Ground-state bootstrap of a loop of four Josephson junctions

Superconducting islands 1, 2 and 3 and the ground, 0, are joined by the junctions 1–2, 1–3 (flux phase π), 2–0 and 3–0. A junction of the default area, 1, has capacitance C and Josephson energy 2, in units of e²/2C. A further capacitance 0.5C joins 1–2. H = 4nᵀc⁻¹n + V, where c is the capacitance matrix in units of C, nⱼ = −i ∂/∂φⱼ counts Cooper pairs, with no cut-off, and
  V = −2 cos φ₂ − 2 cos φ₃ + 2 cos(φ₁ − φ₃) − 2 cos(φ₁ − φ₂).
Bound the ground energy E₀ on both sides.

Bounds, including derived ones, are rounded outwards (lower ones down, upper ones up). Gaps and growth factors come from the printed numbers.

Here c = [2.5, −1.5, −1; −1.5, 2.5, 0; −1, 0, 2], so the charging energy is (40n₁² + 48n₁n₂ + 40n₁n₃ + 32n₂² + 24n₂n₃ + 32n₃²)/11. The ground state is invariant under (φ₁, φ₂, φ₃) → (−φ₁, −φ₂, −φ₃). For an angle θ, write i[H, θ] = 2κm with [θ, m] = i, and V′ = i[m, V]. The stationarity of m sin tθ is the recursion 2κt⟨m cos tθ m⟩ = ⟨V′ sin tθ⟩ − ½κt³⟨cos tθ⟩. For instance, at t = 1:
  θ = φ₁ − φ₃: κ = 32/11, m = 0.625n₁ + 0.375n₂ − 0.375n₃, V′ = 0.75 sin φ₂ − 0.75 sin φ₃ − 2 sin(φ₁ − φ₃) + 0.5 sin(φ₁ − φ₂)
    ⟨m cos θ m⟩ = (−88 + 33⟨cos φ₁⟩ − 128⟨cos(φ₁ − φ₃)⟩ + 22⟨cos(φ₂ − φ₃)⟩ − 33⟨cos(φ₁ + φ₂ − φ₃)⟩ − 33⟨cos(φ₁ − 2φ₃)⟩ + 33⟨cos(φ₁ − φ₂ − φ₃)⟩ + 88⟨cos(2φ₁ − 2φ₃)⟩ − 22⟨cos(2φ₁ − φ₂ − φ₃)⟩)/512
  θ = φ₁ − φ₂: κ = 24/11, m = (2n₁ − n₂ + n₃)/3, V′ = (−2 sin φ₂ + 2 sin φ₃ − 2 sin(φ₁ − φ₃) + 6 sin(φ₁ − φ₂))/3
    ⟨m cos θ m⟩ = (33 + 11⟨cos φ₁⟩ − 36⟨cos(φ₁ − φ₂)⟩ − 11⟨cos(φ₂ − φ₃)⟩ − 11⟨cos(φ₁ − φ₂ + φ₃)⟩ + 11⟨cos(φ₁ − φ₂ − φ₃)⟩ − 11⟨cos(φ₁ − 2φ₂)⟩ + 11⟨cos(2φ₁ − φ₂ − φ₃)⟩ − 33⟨cos(2φ₁ − 2φ₂)⟩)/144

For a real periodic F, H is the local energy ε = (H exp F)/exp F plus a positive form in the operators ∂ⱼ − ∂ⱼF. Take
  F = 0.4 cos φ₂ + 0.4 cos φ₃ − 0.4 cos(φ₁ − φ₃) + 0.4 cos(φ₁ − φ₂)
  ∂₁F = 0.4 sin(φ₁ − φ₃) − 0.4 sin(φ₁ − φ₂)
  ∂₂F = −0.4 sin φ₂ + 0.4 sin(φ₁ − φ₂)
  ∂₃F = −0.4 sin φ₃ − 0.4 sin(φ₁ − φ₃)
  ε = (−240 + 16 cos φ₁ − 230 cos φ₂ − 230 cos φ₃ + 230 cos(φ₁ − φ₃) − 310 cos(φ₁ − φ₂) + 64 cos 2φ₂ + 48 cos(φ₂ + φ₃) − 16 cos(φ₂ − φ₃) + 64 cos 2φ₃ − 48 cos(φ₁ + φ₂ − φ₃) − 48 cos(φ₁ − 2φ₃) + 32 cos(φ₁ − φ₂ + φ₃) + 16 cos(φ₁ − φ₂ − φ₃) + 32 cos(φ₁ − 2φ₂) + 64 cos(2φ₁ − 2φ₃) − 32 cos(2φ₁ − φ₂ − φ₃) + 48 cos(2φ₁ − 2φ₂))/275
A sum of squares proves ε ≥ −2.71, so E₀ ≥ −2.71.

At level L, an operator O combines products of up to L of V's exponentials, and of up to L − 1 with one nⱼ. Every state has ⟨O†O⟩ ≥ 0, and the ground state is stationary and has ⟨O†[H, O]⟩ ≥ 0 too. The least and greatest ⟨H⟩ that they allow bound E₀, by exactly checked semidefinite duals. The gap is from the lower bound to the best trial energy, relative to the energy gained from V, −E₀ ≈ 2.03.

L | operators | lower, from ⟨O†O⟩ alone | lower | upper | gap | seconds
1 | 12 | −2.70 | −2.32 | none | 0.14 | 0.08
2 | 62 | −2.066 | −2.0393 | −0.54 | 0.0045 | 5

Trial states give E₀ ≤ −1.17 (a product state) and E₀ ≤ −2.0302 (all |nⱼ| ≤ 9). The bootstrap's upper bound can't pass about −1.57, the ground energy with n shifted by (0, 0.5, 0.5), whose commutators are the same. With constraints left out at level 2:

restriction | lower | distance from the best trial energy grows by
only multiples of one term's angle | −2.054 | ×2.6
⟨O†[H, O]⟩ ≥ 0 only at level 1, stationarity kept | −2.064 | ×3.7
no product of two exponentials | −2.101 | ×7.8
no new operator uses φ₁ − φ₃ | −2.083 | ×5.8
no new operator uses φ₃ | −2.083 | ×5.8

The constraints bound other means too. The last two columns are uncertified.

mean of | certified at level 2, with ⟨H⟩ ≤ the trial energy | an optimum of ⟨O†O⟩ ≥ 0 at level 1 | product state
cos(φ₁ − φ₂) | [0.434, 0.518] | 0.51 | 0 within 10⁻⁴
cos(φ₁ − φ₃) | [−0.408, −0.331] | −0.45 | 0 within 10⁻⁴
cos φ₂ | [0.331, 0.408] | 0.45 | 0.51
cos φ₃ | [0.331, 0.408] | 0.45 | 0.51
n₁² | [0.219, 0.275] | 0.22 | 0 within 10⁻⁴
n₁n₂ | [−0.180, −0.129] | −0.13 | 0 within 10⁻⁴
n₃² | [0.165, 0.208] | 0.18 | 0.15

O = −0.7 sin φ₂ + 0.7 sin φ₃ − 0.7 sin(φ₁ − φ₃) − sin(φ₁ − φ₂) has zero mean, ⟨O[H, O]⟩ ≤ 2.963 and ⟨O²⟩ ≥ 1.723, so E₁ − E₀ ≤ 1.720 (diagonalization gives 1.431). With a flux phase of 0 on junction 1–3 instead, level 2 and a trial state put E₀ in [−2.936, −2.903], lower by at least 0.863. Second-order perturbation theory gives −2.979, which is provably too low. The harmonic approximation min V + ½Σω, with min V ≈ −5.657 and ω ≈ 2.87, 3.36, 3.36, gives −0.862, which is provably too high.